Three proposed lower bounds for masses 3/2, 1 and 1 and charges −1, −1 and 8

In the 3D continuum (ħ = 1), three particles with masses 3/2, 1 and 1 and charges −1, −1 and 8 have
H = p₁²/3 + p₂²/2 + p₃²/2 + 1/r₁₂ − 8/r₁₃ − 8/r₂₃.
E is the bottom of the spectrum at zero total momentum, with no exchange symmetry imposed.
Test these claims.
(a) Give each attracted particle half of p₃²/2, for reduced masses 6/7 and 2/3, and drop the repulsion: E ≥ −(6/7)·8²/2 − (2/3)·8²/2.
(b) With reduced masses the bare state is exp(−4.8r₁₃ − 4r₂₃), where ⟨r₁₂⟩ ≤ 0.5030. Bazley's projection gives E ≥ −35.2 + min(1/0.5030, 12).
(c) Particle 1 has at least −19.2, and screens particle 2's attraction from 8 to 7, so E ≥ −19.2 − (1/2)·7²/2.

Final and intermediate bounds are rounded outwards (lower ones down, upper ones up), with their coefficients rounded in the safe direction and the masses around a fixed centre up. Gaps come from the printed bounds.

1. A trial state. Any state's mean energy bounds E from above. Put r₁₂ = x + y, r₁₃ = x + z, r₂₃ = y + z, with volume r₁₂r₁₃r₂₃ dx dy dz. For the weight exp(−αx − βy − γz), let Π = αβγ. In units of 1/Π³, the overlap (the integral of 1) is 2(α + β + γ)(αβ + αγ + βγ) − 4Π, and the integral of 1/r₁₂ is 2α²β² + (α + β + γ)Π. By parts, ψ = e^(−F) has ⟨p²⟩ = ⟨∇²F⟩/2. Take ψ = exp(−2r₁₂ − 13r₁₃/2 − 5r₂₃).
ψ² has (α, β, γ) = (17, 14, 23), Π = 5474 and overlap 2·54·951 − 4·5474 = 80812. 1/r₁₂ gives 2·238² + 295596 = 408884, 1/r₁₃ gives 2·391² + 295596 = 601358 and 1/r₂₃ gives 2·322² + 295596 = 502964.
Then p₁² gives 2·408884 + (13/2)·601358 = 4726595, p₂² gives 2·408884 + 5·502964 = 3332588 and p₃² gives (13/2)·601358 + 5·502964 = 6423647. The kinetic energy is (1/3)·4726595 + (1/2)·3332588 + (1/2)·6423647 = 38721895/6 and the net attraction is −408884 + 8·601358 + 8·502964 = 8425692.
Multiplying the exponents by λ gives ⟨H⟩ ≤ 79.8601λ² − 104.262λ. At λ ≈ 0.6528, E ≤ −104.262²/(4·79.8601) ≤ −34.030.

2. A bound that holds. Since p₃² = (p₁ + p₂)² = p₁²/10 − p₂²/9 + (10/9)(0.9p₁ + p₂)², the kinetic energy is at least that of masses 1.31 and 9/8 around a fixed centre. Without 1/r₁₂ the ground state is exp(−10.48r₁₃ − 9r₂₃), at −41.92 − 36 = −77.92, and the next level is 27 higher. The bare ground state has ⟨r₁₂⟩ = 3/20.96 + 3/18 − (3·10.48² + 7·10.48·9 + 3·9²)/(2·19.48³) ≤ 0.2265, so by Cauchy–Schwarz 1/r₁₂ is at least 1/0.2265 times its projector. That lifts this one state and leaves the next level where it is.
E ≥ −77.92 + min(1/0.2265, 27) ≥ −73.505.

3. The claims.
(a) comes to −48.762 (rounded down), and is sound. The two atoms don't commute, but a sum of operators is at least the sum of their minima.
(b) comes to −33.212 (rounded down), and is false: the trial state lies at least 0.818 below it. That state isn't an eigenfunction without repulsion. The term p₁·p₂ takes both signs, and a correlated state can make it negative.
(c) comes to −31.45, and is false: the trial state lies at least 2.58 below it. By Newton's theorem 1/r₂₃ is the most that a spherical cloud can repel, so this is an upper bound.

Result: −48.762 ≤ E ≤ −34.030. Relative to the trial state's total binding, 34.030, the gaps are 116% (Bazley) and 43.3% (claim (a)).